The third electron miniband of an InGaAs-based superlattice with seven layers in 28.8 nm

At zero in-plane momentum, an electron's envelope u(z) has H = −(d/dz) p (d/dz) + V, with p = (38.1/m) meV nm² for a relative mass m. These model layers repeat without end:

layer | material | d (nm) | V (meV) | m
1 | In0.52Al0.48As | 1 | 520 | 0.075
2 | In0.53Ga0.47As | 8 | 0 | 0.043
3 | In0.52Al0.48As | 1 | 520 | 0.075
4 | In0.53Ga0.47As | 10 | 0 | 0.043
5 | In0.52Al0.48As | 0.8 | 520 | 0.075
6 | In0.53Ga0.47As | 6 | 0 | 0.043
7 | InP | 2 | 240 | 0.08

Enclose miniband 3 for all Bloch vectors, in meV.

All bounds are rounded outwards (lower ones down, upper ones up). Widths, gaps and percentages come from the printed bounds.

A free (Neumann) cut lets u jump, so it can only lower the levels. A hard (Dirichlet) one forces u = 0, and can only raise them. Neither leaves any dependence on the Bloch vector. Cutting all seven interfaces leaves boxes with levels V + p(jπ/d)², from j = 0 if free and j = 1 if hard. Here p ≈ 508, 886, 508, 886, 508, 886, 476.3 and pπ²/d² ≈ 5014, 137, 5014, 87.4, 7834, 243, 1175. Rounded outwards, the free levels start 0, 0, 0, 87 and the hard ones 88, 137, 243, 350.

Cutting through the middles of layers 1, 3 and 5 leaves three wells.

between layers | lowest free levels ≥ | lowest hard levels ≤
1 and 3 | 41.0, 202.6 | 95.0, 383.2
3 and 5 | 29.1, 141.6 | 66.7, 267.5
5 and 1 | 59.1, 278.8 | 108.3, 443.1

Sorted, these put miniband 3 in [59.1, 108.3] and miniband 4 above 141.6, which proves a gap between them.

Each level is certified by a count. A layer's solution with end values u and w gives ⟨H − E⟩ = a(u² + w²) − 2buw, where q = √(|E − V|/p), a = pq cot qd and b = pq/sin qd (hyperbolic if E < V). Adding these forms gives an exact Schur complement, a cyclic matrix in which neighbouring interfaces couple by −b (the last by +b if u is antiperiodic). So the levels below E number Σ ⌊qd/π⌋, over layers with E > V, plus that matrix's negative pivots (Wittrick–Williams).

By Floquet theory the bottom of miniband 3 is the third periodic level. At E = 83.9, with p and q unrounded in the later columns:

layer | E − V | q | qd | a | b
1 | −436.1 | 0.9265 | 0.927 | 645.67 | 441.99
2 | 83.9 | 0.3077 | 2.462 | −337.27 | 433.69
3 | −436.1 | 0.9265 | 0.927 | 645.67 | 441.99
4 | 83.9 | 0.3077 | 3.077 | −4226.96 | 4235.74
5 | −436.1 | 0.9265 | 0.741 | 747.25 | 580.38
6 | 83.9 | 0.3077 | 1.846 | −77.08 | 283.34
7 | −156.1 | 0.5725 | 1.145 | 334.10 | 193.08

From the interface before layer 1, the diagonal is 979.77, 308.40, 308.40, −3581.29, −3479.71, 670.17, 257.02 and the corner entry −193.08. These rounded entries have pivots 980, 109, −1417, −3443, 1731, 476, 1.2, of the same signs as the exact ones, so the count is 0 + 2 = 2 and the bottom is above 83.9.

The top of miniband 3 is the third antiperiodic level. At E = 90.6:

layer | E − V | q | qd | a | b
1 | −429.4 | 0.9194 | 0.919 | 643.67 | 442.91
2 | 90.6 | 0.3198 | 2.558 | −429.22 | 514.30
3 | −429.4 | 0.9194 | 0.919 | 643.67 | 442.91
4 | 90.6 | 0.3198 | 3.198 | 5045.73 | −5053.68
5 | −429.4 | 0.9194 | 0.736 | 745.58 | 581.16
6 | 90.6 | 0.3198 | 1.919 | −102.72 | 301.38
7 | −149.4 | 0.5601 | 1.120 | 330.28 | 194.76

From the interface before layer 1, the diagonal is 973.95, 214.45, 214.45, 5689.40, 5791.31, 642.86, 227.56 and the corner entry 194.76. These rounded entries have pivots 974, 13.0, −20079, 5699, 1310, 385, −0.38, of the same signs as the exact ones, so the count is 1 + 2 = 3 and the top is below 90.6.

Bisecting on the same count gives the levels for each choice of cut:

cut at | bottom ≥ | top ≤ | excess over the last row's width | time
every interface | 0 | 243 | 3587% | –
every barrier | 59.1 | 108.3 | 647% | 0.4 s
middle of layer 1 only | 83.81 | 91.10 | 11% | 0.1 s on average
middle of layer 2 only | 67 | 179 | 1600% | –
middle of layer 3 only | 81.62 | 90.61 | 36% | –
middle of layer 4 only | 72 | 181 | 1554% | –
middle of layer 5 only | 67.7 | 106.1 | 483% | –
middle of layer 6 only | 75 | 178 | 1463% | –
middle of layer 7 only | 75.5 | 100.5 | 279% | –
no cut | 83.99 | 90.58 | – | 89 ms

The free cut in layer 5 loses about 16 at the bottom. Adding γu² just after it and subtracting γu² just before it changes nothing in the uncut crystal, but makes the bound 78.28 at γ = 250, 83.98 at γ = 510 and 77.06 at γ = 1000 meV nm. These γ are chosen from the uncut crystal's edge state, as about half, once and twice its p(du/dz)/u ≈ 506 there.

With no cut, the bottom is also at most 84.00 and the top at least 90.57, so the width lies in [6.57, 6.59]. Miniband 2 ends in [67.18, 67.19], so the gap below lies in [16.80, 16.82]. Miniband 4 starts in [183.00, 183.01], so the gap above lies in [92.42, 92.44].